Building the Kantorovich potential of five electrons on 13 sites of a triangular lattice

A finite lattice model has five electrons, at most one per site. Along two unit vectors at 60°, the sites are A (3,0), B (4,0), C (2,1), D (3,1), E (1,2), F (2,2), G (3,2), H (4,2), J (0,3), K (1,3), L (2,3), M (1,4), P (2,4):

     A B
    C D
   E F G H
  J K L
     M P

The Coulomb pair energy 60/r is rounded to w = 60, 35, 30, 23, 20, 17, 17 at squared distances r² = 1, 3, 4, 7, 9, 12, 13. The mean occupations are ρ = A 0.6, B 0.4, C 0.25, D 0.6, E 0.25, F 0.25, G 0.65, H 0.4, J 0.6, K 0.2, L 0.3, M 0.2, P 0.3. A plan is a mixture of configurations (lists of occupied sites) with these means, and V is the least mean repulsion of any plan. No quantum state with these occupations has less.

The pair energies are
   B  C  D  E  F  G  H  J  K  L  M  P
A 60 60 60 30 35 30 23 20 23 23 17 17
B    35 60 23 30 35 30 17 20 23 17 17
C       60 60 60 35 23 30 35 30 23 20
D          35 60 60 35 23 30 35 23 23
E             60 30 20 60 60 35 30 23
F                60 30 35 60 60 35 30
G                   60 23 35 60 30 35
H                      17 23 35 23 30
J                         60 30 35 23
K                            60 60 35
L                               60 60
M                                  60

Given any potential u on the sites, call a configuration's repulsion minus its sum of u its net energy. If c is the lowest of the 1287 net energies, averaging gives V ≥ c + Σ u_i ρ_i. Start from the Hartree potential Σ_{j≠i} w_ij ρ_j, rounded: u = A 152, B 158, C 193, D 194, E 177, F 217, G 179, H 143, J 121, K 187, L 188, M 151, P 135. The lowest is BCFHM, with c = 306 − 158 − 193 − 217 − 143 − 151 = −556, so V ≥ −556 + 828.2 = 272.2.

If every lowest configuration has at most k electrons in a set S, but ρ(S) > k, raising u on S by δ gains δ(ρ(S) − k), until a fuller configuration ties. Each step scans many sets for an S with a large gain. It lists the configurations that are lowest, then one that ties with them soonest and its present net energy.
1. S = ADFGJ has ρ = 2.7 but gets 1 from BCFHM. BCFGM has 2 there, at 360 − 158 − 193 − 217 − 179 − 151 = −538, so δ = 18. Now u = (170, 158, 193, 212, 177, 235, 197, 143, 139, 187, 188, 151, 135), c = −574, V ≥ 302.8.
2. S = BDEGHJLP has ρ = 3.5 but gets 2 from BCFGM, BCFHM. AFGJP has 3 there, at 308 − 170 − 235 − 197 − 139 − 135 = −568, so δ = 6. Now u = (170, 164, 193, 218, 183, 235, 203, 149, 145, 187, 194, 151, 141), c = −586, V ≥ 311.8.
3. S = ABDGHJKLMP has ρ = 4.25 but gets at most 4 from AFGJP, BCFGM, BCFHM, BCGKP, BEFGM. ADHJL has 5 there, at 301 − 170 − 218 − 149 − 145 − 194 = −575, so δ = 11. Now u = (181, 175, 193, 229, 183, 235, 214, 160, 156, 198, 205, 162, 152), c = −630, V ≥ 314.55.
4. S = CDEGJ has ρ = 2.35 but gets 2 from ADHJL, AFGJP, BCGKP. BCGJL has 3 there, at 318 − 175 − 193 − 214 − 156 − 205 = −625, so δ = 5. Now u = (181, 175, 198, 234, 188, 235, 219, 160, 161, 198, 205, 162, 152), c = −640, V ≥ 316.3.
5. S = ABCDEFGHJK has ρ = 4.2 but gets 4 from ADHJL, AFGJP, BCGJL, BCGKP, CDHJL. ADFHJ has 5 there, at 338 − 181 − 234 − 235 − 160 − 161 = −633, so δ = 7. Now u = (188, 182, 205, 241, 195, 242, 226, 167, 168, 205, 205, 162, 152), c = −668, V ≥ 317.7.
6. S = GH has ρ = 1.05 but gets 1 from ADFHJ, ADHJL, AFGJP, BCGJL, BCGKP, CDHJL. AFGHJ has 2 there, at 333 − 188 − 242 − 226 − 167 − 168 = −658, so δ = 10. Now u = (188, 182, 205, 241, 195, 242, 236, 177, 168, 205, 205, 162, 152), c = −678, V ≥ 318.2.
7. S = BDEGHJP has ρ = 3.2 but gets 3 from ADFHJ, ADHJL, AFGHJ, AFGJP, BCGJL, BCGKP, CDHJL. BFGJP has 4 there, at 305 − 182 − 242 − 236 − 168 − 152 = −675, so δ = 3. Now u = (188, 185, 205, 244, 198, 242, 239, 180, 171, 205, 205, 162, 155), c = −687, V ≥ 318.8.
8. S = BDEGH has ρ = 2.3 but gets at most 2 from ADFHJ, ADHJL, AFGHJ, AFGJP, BCGJL, BCGKP, BFGJP, CDHJL. ADEGM has 3 there, at 345 − 188 − 244 − 198 − 239 − 162 = −686, so δ = 1. Now u = (188, 186, 205, 245, 199, 242, 240, 181, 171, 205, 205, 162, 155), c = −689, V ≥ 319.1.
9. S = EJK has ρ = 1.05 but gets 1 from ADEGM, ADFHJ, ADHJL, AFGHJ, BCGJL, BCGKP, BDEGM, BFGJP, CDHJL. BDEGK has 2 there, at 388 − 186 − 245 − 199 − 240 − 205 = −687, so δ = 2. Now u = (188, 186, 205, 245, 201, 242, 240, 181, 173, 207, 205, 162, 155), c = −691, V ≥ 319.2.
10. S = ABCDEGHJP has ρ = 4.05 but gets 4 from ADEGM, ADFHJ, ADHJL, AFGHJ, BCGJL, BCGKP, BDEGK, BDEGM, BFGJP, CDHJL. BCGJP has 5 there, at 270 − 186 − 205 − 240 − 173 − 155 = −689, so δ = 2. Now u = (190, 188, 207, 247, 203, 242, 242, 183, 175, 207, 205, 162, 157), c = −699, V ≥ 319.3.

The lowest configurations can now be mixed into ρ, and such a plan attains the bound:
probability | configuration | repulsion | sum of u
0.25 | ADHJL | 60 + 23 + 20 + 23 + 35 + 23 + 35 + 17 + 35 + 30 = 301 | 1000
0.2 | ADEGM | 60 + 30 + 30 + 17 + 35 + 60 + 23 + 30 + 30 + 30 = 345 | 1044
0.15 | BCGKP | 35 + 35 + 20 + 17 + 35 + 35 + 20 + 35 + 35 + 35 = 302 | 1001
0.1 | ADFHJ | 60 + 35 + 23 + 20 + 60 + 35 + 23 + 30 + 35 + 17 = 338 | 1037
0.1 | BFGJP | 30 + 35 + 17 + 17 + 60 + 35 + 30 + 23 + 35 + 23 = 305 | 1004
0.05 | AFGHJ | 35 + 30 + 23 + 20 + 60 + 30 + 35 + 60 + 23 + 17 = 333 | 1032
0.05 | BCGJL | 35 + 35 + 17 + 23 + 35 + 30 + 30 + 23 + 60 + 30 = 318 | 1017
0.05 | BCGJP | 35 + 35 + 17 + 17 + 35 + 30 + 20 + 23 + 35 + 23 = 270 | 969
0.05 | BDEGK | 60 + 23 + 35 + 20 + 35 + 60 + 30 + 30 + 60 + 35 = 388 | 1087
Hence V = 0.25·301 + 0.2·345 + 0.15·302 + 0.1·338 + 0.1·305 + 0.05·333 + 0.05·318 + 0.05·270 + 0.05·388 = 319.3, which is 94.3 below the mean field, Σ_{i<j} w_ij ρ_i ρ_j ≈ 413.6. Relative to that 94.3, the gap was 50% initially, 8.0% after step 2, 1.7% after step 5, 0.21% after step 8 and 0.11% after step 9.